Certified correlations of a spin-(1, ½, ½) Heisenberg strip with three sites, one triangle and one square per cell

Each cell n ∈ ℤ has spins aₙ, bₙ and cₙ of lengths 1, ½ and ½ (ħ = 1), and

H = Σₙ [0.75 (aₙ·bₙ + aₙ·aₙ₊₁ + bₙ·bₙ₊₁) + aₙ·cₙ + cₙ·aₙ₊₁].

Bound the mean of O = aₙ·bₙ, averaged over n, in every ground state, and then other correlations.

Bounds, including those on probabilities, are rounded outwards (lower ones down, upper ones up). Widths and probabilities come from the printed bounds.

The spectrum of O runs from −1 to 0.5. A matrix-product state of bond dimension χ = 48 has energy at most U = −2.0847 per cell. A ground state of H is a trial state for H + tΣₙO, so if that operator's energy is at least L(t), then t⟨O⟩ ≥ L(t) − U.

For t = 2, that operator is the sum of the translates of

K = 1.02 a₁·b₁ + 1.73 a₂·b₂ + 0.62 a₁·c₁ + 0.38 a₂·c₂ + 0.8 c₁·a₂ + 0.2 c₂·a₃ + 0.48 a₁·a₂ + 0.27 a₂·a₃ + 0.75 b₁·b₂.

The lowest sectors of K begin at −3.956 for total spin 0, −3.958 for 1 and −3.875 for 2. So ⟨O⟩ ≥ (−3.958 + 2.0847)/2 ≥ −0.937.

For t = −1, take

K = −0.125 a₁·b₁ − 0.125 a₂·b₂ + a₁·c₁ + c₁·a₂ + 0.75 a₁·a₂ + 0.75 b₁·b₂.

The sectors of K begin at −2.3294 for total spin ½, −1.627 for 3/2, −0.676 for 5/2 and 1.8125 for 7/2. The lowest is a root of 256λ³ + 1024λ² + 1119λ + 286. So ⟨O⟩ ≤ (−2.330 + 2.0847)/(−1) ≤ 0.246.

Averaged over translations, any state's density matrix on the consecutive sites b₁, c₁, a₂, b₂, c₂, a₃, b₃, c₃, a₄ (written b₁…a₄) has equal marginals on its first and last six spins. Minimizing the energy over all such matrices, at round values of t picked with hindsight from the optimization below, gives:

t | L(t) | ⟨O⟩
−1 | −1.904 | ≤ −0.180
−0.5 | −1.906 | ≤ −0.357
−0.2 | −2.0346 | ≤ −0.250
0.5 | −2.525 | ≥ −0.881
1 | −2.953 | ≥ −0.869
2 | −3.883 | ≥ −0.900

With t optimized for each side, and shown rounded, the interval closes as follows. Each row rests on separate certificates, which are not printed. Widths are fractions of the operator's spectral range.

best cluster tried of each length, by L(0) | L(0) | best t (lower, upper) | ⟨O⟩ | width | time
a₁…b₂ | −2.480 | 3.85, −1.25 | −0.970 to 0.233 | 80% | 0.1 s
a₁…c₂ | −2.480 | 3.25, −1.25 | −0.964 to 0.233 | 80% | 0.1 s
a₁…a₃ | −2.255 | 1.3, −0.7178 | −0.908 to −0.020 | 59% | 0.3 s
a₁…b₃ | −2.183 | 0.98, −0.517 | −0.887 to −0.319 | 38% | 0.3 s
b₁…a₄ | −2.155 | 0.80, −0.434 | −0.866 to −0.362 | 34% | 0.7 s

Without any U, b₁…a₄ allows −1 to 0.5; with U = −1.466 (χ = 1), −1 to 0.418; with U = −1.874 (χ = 2), −0.991 to −0.009; with U = −1.982 (χ = 4), −0.951 to −0.167; with U = −2.076 (χ = 8), −0.876 to −0.342.

The same method bounds other means. The last two columns, from the density matrix that gives L(0) and from the trial state, are uncertified.

operator | spectral range | proved on b₁…a₄ | width | at L(0) | trial state
aₙ·bₙ | 1.5 | −0.866 to −0.362 | 34% | −0.649 | −0.690
aₙ·cₙ | 1.5 | −1 to 0.392 | 93% | −0.272 | 0.110
cₙ·aₙ₊₁ | 1.5 | −1 to 0.380 | 92% | −0.505 | −0.937
aₙ·aₙ₊₁ | 3 | −1.219 to −0.327 | 30% | −0.816 | −0.670
bₙ·bₙ₊₁ | 1 | −0.465 to −0.207 | 26% | −0.371 | −0.317
bₙ·cₙ | 1 | −0.267 to 0.239 | 51% | 0.003 | −0.086
bₙ·aₙ₊₁ | 1.5 | 0.118 to 0.473 | 24% | 0.355 | 0.312
cₙ·bₙ₊₁ | 1 | −0.272 to 0.236 | 51% | 0.066 | 0.182
cₙ·cₙ₊₁ | 1 | −0.328 to 0.249 | 58% | 0.089 | 0.013

These averages over n have consequences. The spins aₙ and bₙ add up to ½ with mean probability 57.4 to 91.1%. The spins aₙ and cₙ add up to ½ with mean probability 7.2 to 100.0%. The spins cₙ and aₙ₊₁ add up to ½ with mean probability 8.0 to 100.0%. The signs of ⟨aₙ·cₙ⟩, ⟨cₙ·aₙ₊₁⟩, ⟨bₙ·cₙ⟩, ⟨cₙ·bₙ₊₁⟩ and ⟨cₙ·cₙ₊₁⟩ stay open.